The bottom of a frustrated band on an infinite decorated chain of three sites per cell

The operator cᵢ† puts a particle on site i. H is the sum of h over all shifts of the site numbers by multiples of 3. Enclose the lowest one-particle energy E₀ for
  (a) h = (c₁†c₂ − 2c₁†c₃ + 2c₂†c₄ + 2c₂†c₅ − 2c₃†c₄ + h.c.) + c₁†c₁ − c₂†c₂ − c₃†c₃
  (b) h = (−c₁†c₂ − c₁†c₃ − c₂†c₄ − c₂†c₅ + c₃†c₄ + h.c.) − c₃†c₃
  (c) h = (c₁†c₂ − c₁†c₃ + c₂†c₄ + c₂†c₅ + c₃†c₄ + h.c.) + c₁†c₁ + c₂†c₂
  (d) h = (2c₁†c₂ + c₁†c₃ + c₂†c₄ + c₂†c₅ − c₃†c₄ + h.c.) + 2c₂†c₂

Bounds, including intermediate ones, are rounded outwards (lower ones down, upper ones up). Percentages come from the rounded numbers as printed.

(a) For amplitudes that gain a phase z = exp(ik) per cell, H becomes
  [1, 1 + 2z⁻¹, −2 − 2z⁻¹]
  [1 + 2z, −1 + 2z + 2z⁻¹, 0]
  [−2 − 2z, 0, −1]
Making every hopping negative can only lower E₀, as replacing ψ by |ψ| shows. The least ratio Hψ/ψ of any positive ψ is then a lower bound (Barta). With all hoppings negative and z = 1, (3, 5, 2) goes to (−20, −34, −14), so E₀ ≥ −7.

With the true signs, and x = cos k in [−1, 1], the leading minors of H + 5.2 are
  6.2
  20.8x + 21.04 ≥ 0.24, least at x = −1
  −32x² + 21.76x + 54.768 ≥ 1.008, least at x = −1
The last is never negative and the others are positive, so by Sylvester's criterion E₀ ≥ −5.2. But det(H + 5.1) = −32x² + 18.84x + 49.241 is −1.599 at x = −1, so a level lies below −5.1.

Hence −5.2 ≤ E₀ ≤ −5.1, a gap of 2.1% of the upper bound's depth below the spectrum's mean (at −1/3). Numerically (uncertified) E₀ ≈ −5.1623, so the upper bound has 62% of the slack.

(b) Now H(z) is
  [0, −1 − z⁻¹, −1 + z⁻¹]
  [−1 − z, −z − z⁻¹, 0]
  [−1 + z, 0, −1]
With all hoppings negative and z = 1, (8, 9, 6) goes to (−30, −34, −22), so E₀ ≥ −34/9 ≥ −3.78.

With the true signs, the leading minors of H + 3.3 are
  3.3
  −8.6x + 8.89 ≥ 0.29, least at x = 1
  −4x² − 9.18x + 13.847 ≥ 0.667, least at x = 1
So E₀ ≥ −3.3. But det(H + 3.2) = −4x² − 8.08x + 11.728 is −0.352 at x = 1, so a level lies below −3.2.

Hence −3.3 ≤ E₀ ≤ −3.2, a gap of 3.5% of the upper bound's depth below the spectrum's mean (at −1/3). Numerically E₀ ≈ −3.2361, so the lower bound has 64% of the slack.

(c) Now H(z) is
  [1, 1 + z⁻¹, −1 + z⁻¹]
  [1 + z, 1 + z + z⁻¹, 0]
  [−1 + z, 0, 0]
With all hoppings negative and z = 1, (8, 9, 6) goes to (−22, −25, −16), so E₀ ≥ −25/9 ≥ −2.78.

With the true signs, the leading minors of H + 1.7 are
  2.7
  3.4x + 5.29 ≥ 1.89, least at x = −1
  4x² + 7.18x + 3.593 ≥ 0.3709, least at x ≈ −0.898
So E₀ ≥ −1.7. But det(H + 1.6) = 4x² + 6.32x + 2.416 is −0.08 at x = −0.8, so a level lies below −1.6.

Hence −1.7 ≤ E₀ ≤ −1.6, a gap of 4.4% of the upper bound's depth below the spectrum's mean (at 2/3). Numerically E₀ ≈ −1.6180, so the lower bound has 82% of the slack.

(d) Now H(z) is
  [0, 2 + z⁻¹, 1 − z⁻¹]
  [2 + z, 2 + z + z⁻¹, 0]
  [1 − z, 0, 0]
With all hoppings negative and z = 1, (7, 6, 4) goes to (−26, −21, −14), so E₀ ≥ −26/7 ≥ −3.72.

With the true signs, the leading minors of H + 2.3 are
  2.3
  0.6x + 4.89 ≥ 4.29, least at x = −1
  4x² + 5.98x + 2.647 ≥ 0.4119, least at x ≈ −0.748
So E₀ ≥ −2.3. But det(H + 2.2) = 4x² + 5.28x + 0.928 is −0.808 at x = −0.7, so a level lies below −2.2.

Hence −2.3 ≤ E₀ ≤ −2.2, a gap of 3.5% of the upper bound's depth below the spectrum's mean (at 2/3). Numerically E₀ ≈ −2.2672, so the upper bound has 67% of the slack.